Stark shift of ethylarsine at 100 kV/cm

Treat ethylarsine (SMILES CC[AsH2]), with the dihedral C–C–As–(lone pair) near 60°, as a rigid rotor with principal axes a, b and c, ignoring nuclear spin and any torsion or inversion (whose tunnelling can average away a component of a real dipole). Its calculated dipole (B3LYP/def2-SVPD) is 0.88 D along the a axis, 0.46 D along the b axis and 0.18 D along the c axis. With no angular momentum about the field, a state is a function of the field's direction n = (x, y, z) in the frame (a, b, c). In GHz, with its rounded rotational constants, a coupling of 0.5034 per D·kV/cm and L = −i n×∇ on the unit sphere,

H = 24 L_x² + 3.53 L_y² + 3.3 L_z² − 44.3x − 23.2y − 9.1z.

Bound its lowest eigenvalue E, and how well 100 kV/cm orients the dipole. All claims are about this model, not about experiment.

Bounds, including derived ones and any figure marked "at least", are rounded outwards (lower ones down, upper ones up), and the field term's minimum is rounded down. Gaps and percentages come from the printed bounds.

The field term alone gives E ≥ −50.8286. To use the kinetic energy, take Barta's bound E ≥ min Hψ/ψ with ψ = exp(k·n). The linear part of this local energy is (6.83k_x − 44.3)x + (27.3k_y − 23.2)y + (27.53k_z − 9.1)z, and the rest is −24(n×k)_x² − 3.53(n×k)_y² − 3.3(n×k)_z². Cancelling the linear part, with k ≈ (6.49, 0.85, 0.331), proves E ≥ −168, worse than before. The better choice k = (1.94, 0.51, 0.2) has

Hψ/ψ ≈ −31.05x − 9.277y − 3.594z − x² + 6.53xy + 2.739xz − 13.38y² + 4.896yz − 19.528z².

Add 20.4(x² + y² + z² − 1), which is zero, and complete the squares:

19.4(x + 0.1683y + 0.0706z − 0.8002)² + 6.471(y + 0.3427z − 0.3131)² + 0.01546(z − 0.4367)² − 33.461.

Done in exact fractions, this gives E ≥ −33.47.

From above, k = (2.36, 0.6, 0.23) has |⟨n⟩| = coth 2|k| − 1/(2|k|) = 0.7956903, with |k| = 2.445915, and energy (0.7956903/2.445915)(3.415·2.36² + 13.65·0.6² + 13.765·0.23² − 44.3·2.36 − 23.2·0.6 − 9.1·0.23). Hence E ≤ −31.197.

For a convergent ladder, keep the spherical harmonics up to J, and within the rest replace the field term by its minimum, about −50.8286. That lowers H and leaves only shell J + 1 coupled; higher shells lie above 3.3(J + 2)(J + 3) − 50.8286. At J = 0 the coupled levels solve E = −44.3²/[3(−44.00 − E)] − 23.2²/[3(−23.53 − E)] − 9.1²/[3(−23.30 − E)], and the bound is the least of all these.

J | lower | Ritz (upper) | gap/|E| | time
0 | −57 | 0 | 182% | 4 ms
1 | −46 | −24 | 70% | 5 ms
2 | −33.5 | −30.3 | 10% | 5 ms
3 | −31.35 | −31.19 | 0.51% | 6 ms
4 | −31.2769 | −31.2724 | 0.014% | 7 ms
5 | −31.275429 | −31.275348 | 0.00026% | 8 ms
6 | −31.275409 | −31.275407 | 6.4×10⁻⁶% | 10 ms

So the exponentials miss E by 7.0% from below and 0.25% from above, and the ladder passes them at J = 3 and J = 4. Second-order perturbation theory, −(44.3²/6.83 + 23.2²/27.3 + 9.1²/27.53)/3 = −103.4, is too low by at least 72. Harmonic libration about the field, with quanta 18.40 and 29.27, gives half their sum less 50.8286, or −26.99, too high by at least 4.2. Taken alone, the dipole along a gives [−28.664, −28.663], the dipole along b gives [−5.8488, −5.8487] and the dipole along c gives [−0.98248, −0.98247]; their sum is too low by at least 4.2.

E is concave in the field, and its slope against the relative field is −√(44.3² + 23.2² + 9.1²)⟨cos⟩, for the angle between dipole and field. At 99 and 101 kV/cm it is at least −30.8837 and −31.66767, against at most −31.2754 midway. So (−30.8837 + 31.2754)/0.01 ≤ √(44.3² + 23.2² + 9.1²)⟨cos⟩ ≤ (−31.2754 + 31.66767)/0.01, and for ethylarsine ⟨cos⟩ lies in [0.7706, 0.7718]. The last Ritz state has ⟨n⟩ = (0.767, 0.196, 0.076), uncertified, for a dipole along (0.872, 0.456, 0.179). The next eigenvalue of this H, 6.83 above E without a field, lies in [−5.343443, −5.343359] by the last row's matrices, which is 25.9319 to 25.9321 above it.

Gaps and ratios use the printed bounds unless stated. Intermediate decimals and uncertified values are each rounded from full precision. The comparisons with E use the table's best bounds, which are tighter than the worked exponentials'.